Binary alloy on the pyrochlore lattice, with V₁, V₂, V₃, V₃′ and V₄

The infinite pyrochlore lattice has sites (0,0,0), (1,1,0), (1,0,1), (0,1,1), repeated with periods (2,2,0), (2,0,2) and (0,2,2), with metric R² = x² + y² + z². Each site has an occupation n = 0 or 1, and H = Σ V nᵢnⱼ, counting each pair once, with couplings labelled by symmetry class. A solute atom has n = 1, and a host atom n = 0.

class | R² | example | pairs per site
1 | 2 | (0,0,0) to (1,1,0) | 3
2 | 6 | (0,0,0) to (2,−1,1) | 6
3 | 8 | (0,0,0) to (−2,2,0), no site at its midpoint | 3
3′ | 8 | (0,0,0) to (2,2,0), a site at its midpoint | 3
4 | 10 | (0,0,0) to (−3,1,0) | 6

Bound the least energy per site E₀ at each concentration θ from 0 to 1/4, for (V₁, V₂, V₃, V₃′, V₄) = (10, −1, 3, −3, 5) and (8, 2, −2, 3, 1).

With spatial averages θ = ⟨n⟩ and P = ⟨nᵢnⱼ⟩, the energy per site is E = 3V₁P₁ + 6V₂P₂ + 3V₃P₃ + 3V₃′P₃′ + 6V₄P₄. An inequality that holds in every state of a small cluster can be averaged over all the cluster's symmetry images. That makes it a linear constraint on these moments in any configuration, periodic or not. Below, a, b, c, … are the values on a cluster's sites, in order, and brackets give the classes of their pairs. Coexisting domains of two structures attain the chord between their points (θ, E). Kanamori's method proves a chord to be E₀ by writing E minus the chord as a sum of nonnegative terms.

For (10, −1, 3, −3, 5), E = 30P₁ − 6P₂ + 9P₃ − 9P₃′ + 30P₄. A search of periodic cells suggests these structures, with moments (θ, P₁, P₂, P₃, P₃′, P₄):
I: the pure host; (0, 0, 0, 0, 0, 0); E = 0
II: solute atoms only at (0,0,0), (1,2,3), with periods (2,0,2), (2,4,−2), (−2,4,2) (16-site cell, space group P2/c); (1/8, 0, 1/48, 0, 1/24, 0); E = −1/2
III: solute atoms only at (0,0,0), (2,3,1), (3,1,2), (1,2,3), with periods (4,0,0), (0,4,0), (0,0,4) (16-site cell, space group P4₁32); (1/4, 0, 1/8, 0, 0, 0); E = −3/4

On the regular tetrahedron a (0,0,0), b (2,2,0), c (2,0,2), d (0,2,2) [bc, bd, cd in class 3; ab, ac, ad in 3′], the integer N = b+c+d−a has ⟨N⟩ = 2θ and ⟨N²⟩ = 4θ + 6P₃ − 6P₃′, so N(N−1) ≥ 0 gives L₁ = θ + 3P₃ − 3P₃′ ≥ 0.
On the 5-site cluster a (2,−2,0), b (3,−1,0), c (0,0,0), d (1,1,0), e (2,0,2) [ab, cd in 1; be, de in 2; ac, bd in 3; ae, ce in 3′; ad, bc in 4], N = a+b+c+d−e has ⟨N⟩ = 3θ and ⟨N²⟩ = 5θ + 4P₁ − 4P₂ + 4P₃ − 4P₃′ + 4P₄, so N(N−1) ≥ 0 gives L₂ = θ + 2P₁ − 2P₂ + 2P₃ − 2P₃′ + 2P₄ ≥ 0.
Chord I–II is exact, as E + 4θ = L₁ + 3L₂ + 24P₁ + 24P₄ ≥ 0.
On a (3,0,−1), b (2,1,−1), c (1,2,−1), d (3,−1,0), e (0,0,0), f (4,0,0), g (1,1,0), k (2,2,0), l (2,−1,1), m (1,0,1), o (0,1,1), p (4,1,1), r (3,2,1), s (1,−1,2), t (2,0,2), u (3,1,2), add these lines, whose means follow the arrows:
  3(e + o) + 2(c + s) − (a + d + f + g + m + p + r + u) → 2θ
  5eo + 4(bk + lt) + 2(ad + af + bc + ck + df + fp + ls + pr + pu + ru + st) + eg + em + gm + go + mo → 40P₁
  ag + ap + bf + dm + dp + fl + fr + fu + gr + kp + mu + pt − 2(ce + co + es + os) − 4(be + el + ko + ot) → −12P₂
  4(bl + kt) + am + ar + bp + dg + du + fk + ft + gu + lp + mr → 18P₃
  −(ac + cm + cr + ds + gs + su) − 4(bo + ek + et + lo) → −22P₃′
  4(bt + kl) + ae + au + de + dr + fg + fm + gp + mp + or + ou → 18P₄
  ao + bs + cl + ct + do + er + eu + ks − (as + cd + cf + cp + cu + fs + ps + rs) → 0, in a further class 5, with R² = 14
Over 2¹⁶ states the least sum is −1, so L₃ = 1 + 2θ + 40P₁ − 12P₂ + 18P₃ − 22P₃′ + 18P₄ ≥ 0.
On the sites of L₃, add:
  6(e + o) + 2(c + s) − (a + b + d + f + g + k + l + m + p + r + t + u) → 4θ
  7(bk + lt) + 6eo + 3(bc + ck + ls + st) + 2(ad + af + df + pr + pu + ru) + ab + bg + dl + fp + gk + gm + kr + lm + mt + tu → 54P₁
  ag + ak + al + ap + bd + bf + bm + br + dm + dp + dt + fl + fr + fu + gl + gr + gt + km + kp + ku + lu + mu + pt + rt − 3(ce + co + es + os) − 6(be + el + ko + ot) → −12P₂
  7(bl + kt) + am + ar + bp + dg + du + fk + ft + gu + lp + mr → 24P₃
  −(ac + cm + cr + ds + gs + su) − 6(bo + ek + et + lo) → −30P₃′
  7(bt + kl) + at + au + bu + dk + dr + fg + fm + gp + lr + mp → 24P₄
  2(bs + cl + ct + ks) − (as + cd + cf + cp + cu + fs + ps + rs) → 0, in class 5
Over 2¹⁶ states the least sum is −1, so L₄ = 1 + 4θ + 54P₁ − 12P₂ + 24P₃ − 30P₃′ + 24P₄ ≥ 0.
Chord II–III is not proved: E − (−2θ − 7/26) = (18/13)L₂ + (3/13)L₃ + (1/26)L₄ + (207/13)P₁ + (15/13)P₃ + (288/13)P₄ ≥ 0 falls 1/52 short, at moments (2/13, 0, 1/26, 0, 1/26, 0) for which no structure was found.

The formation energies E − 54θ are −29/4 (II) and −57/4 (III). A linear program at fixed θ also bounds E₀, starting from the range that the one-site moment leaves each term alone (Fréchet's inequalities). The table gives its bound at the θ of II and III as larger clusters are admitted, and the worst gap there, relative to the 33/8 by which III beats a random arrangement with the same θ, which has E = 27/8.

θ | 1/8 | 1/4 | gap
each term alone (Fréchet) | −15/8 | −15/4 | 73%
plus L on ≤ 4 sites | −9/8 | −9/4 | 36%
plus L on ≤ 5 sites | −1/2 | −1 | 6.1%
plus L on ≤ 16 sites | −1/2 | −3/4 | 0

For (8, 2, −2, 3, 1), E = 24P₁ + 12P₂ − 6P₃ + 9P₃′ + 6P₄. The candidates are:
I: θ = 0, E = 0
IV: solute atoms only where x + y − z ≡ 2 mod 8 (8-site cell, space group R-3m); (1/8, 0, 0, 1/8, 0, 0); E = −3/4
V: solute atoms only at (1,1,0), (0,1,1), (2,3,1), (1,3,2), with periods (2,0,2), (2,4,−2), (−2,4,2) (16-site cell, space group Cmcm); (1/4, 1/24, 1/24, 1/4, 0, 1/24); E = 1/4

On (0,0,0), (−2,2,0) [in class 3], L₅ = ⟨b(1−a)⟩ = θ − P₃ ≥ 0.
Chord I–IV is exact, as E + 6θ = 6L₅ + 24P₁ + 12P₂ + 9P₃′ + 6P₄ ≥ 0.
On a (2,1,−1), b (1,2,−1), c (0,0,0), d (1,1,0), e (2,2,0), f (1,0,1), g (0,1,1), add:
  −(a + b + c + d + e + f + g) → −7θ
  ab + ad + ae + bd + be + cd + cf + cg + de + df + dg + fg → 12P₁
  ac + af + bc + bg + ef + eg → 6P₂
  ag + bf + ce → 3P₃′
Over 2⁷ states the least sum is −1, so L₆ = 1 − 7θ + 12P₁ + 6P₂ + 3P₃′ ≥ 0.
On a (2,1,−1), b (1,2,−1), c (0,0,0), d (1,1,0), e (2,2,0), f (2,−1,1), g (1,0,1), k (0,1,1), l (−1,2,1), m (1,−1,2), o (2,0,2), p (−1,1,2), r (0,2,2), add:
  −6(c + d + g + k) → −24θ
  6(ab + ae + be + cd + cg + ck + dg + dk + fm + fo + gk + lp + lr + mo + pr) → 90P₁
  6(ag + bk + df + dl + gp + km) + 3(ac + bc + cf + cl + cm + cp + do + dr + eg + ek + gr + ko) → 72P₂
  −2(eo + er + or) − 6(af + bl + mp) → −24P₃
  3(ak + bg + dm + dp + fk + gl) + 2(ce + co + cr) → 24P₃′
  −3(ao + br + ef + el + mr + op) → −18P₄
Over 2¹³ states the least sum is −6, so L₇ = 1 − 4θ + 15P₁ + 12P₂ − 4P₃ + 4P₃′ − 3P₄ ≥ 0.
On the sites of L₇, add:
  4(e + o + r) − 6(c + d + g + k) → −12θ
  6(ab + cd + cg + ck + dg + dk + fm + gk + lp) − 4(ae + be + fo + lr + mo + pr) → 30P₁
  6(ag + bk + df + dl + gp + km) + 3(ac + bc + cf + cl + cm + cp + do + dr + eg + ek + gr + ko) → 72P₂
  −6(af + bl + eo + er + mp + or) → −36P₃
  3(ak + bg + dm + dp + fk + gl) + 2(ce + co + cr) → 24P₃′
  7(ao + br + ef + el + mr + op) → 42P₄
Over 2¹³ states the least sum is −6, so L₈ = 1 − 2θ + 5P₁ + 12P₂ − 6P₃ + 4P₃′ + 7P₄ ≥ 0.
On a (0,−1,−1), b (−1,0,−1), c (2,1,−1), d (1,2,−1), e (−1,−1,0), f (0,0,0), g (1,1,0), k (2,2,0), l (2,−1,1), m (1,0,1), o (0,1,1), p (−1,2,1), r (1,−1,2), s (2,0,2), t (−1,1,2), u (0,2,2), add:
  −6(f + g + m + o) → −24θ
  6(fg + fm + fo + gm + go + mo) + 4(af + bf + cg + dg + ef + gk + lm + mr + ms + op + ot + ou) → 84P₁
  ag + am + bg + bo + cf + cm + df + do + em + eo + fl + fp + fr + ft + gl + gp + gs + gu + km + ko + mt + mu + or + os → 24P₂
  −2(ac + al + bd + bp + cl + dp + er + et + ks + ku + rt + su) → −24P₃
  2(ao + bm + co + dm + eg + fk + fs + fu + gr + gt + lo + mp) → 24P₃′
  3(ad + ar + bc + bt + cs + du + el + ep + kl + kp + ru + st) → 36P₄
Over 2¹⁶ states the least sum is −6, so L₉ = 1 − 4θ + 14P₁ + 4P₂ − 4P₃ + 4P₃′ + 6P₄ ≥ 0.
Chord IV–V is not proved: E − (8θ − 1057/590) = (98/295)L₆ + (93/295)L₇ + (24/295)L₈ + (627/590)L₉ + (294/295)P₂ + (639/295)P₃′ ≥ 0 falls 49/1180 short, at moments (46/295, 9/1180, 0, 36/295, 0, 1/1180) for which no structure was found.
The formation energies E − 45θ are −51/8 (IV) and −11 (V). At θ = 1/4 the linear program's bound, with Fréchet's inequalities always kept, drops from 1/4 to 0 without L₆, 1/6 without L₈ and 0 without L₉. No other single L matters there.

The searches whose results were kept took 2 s.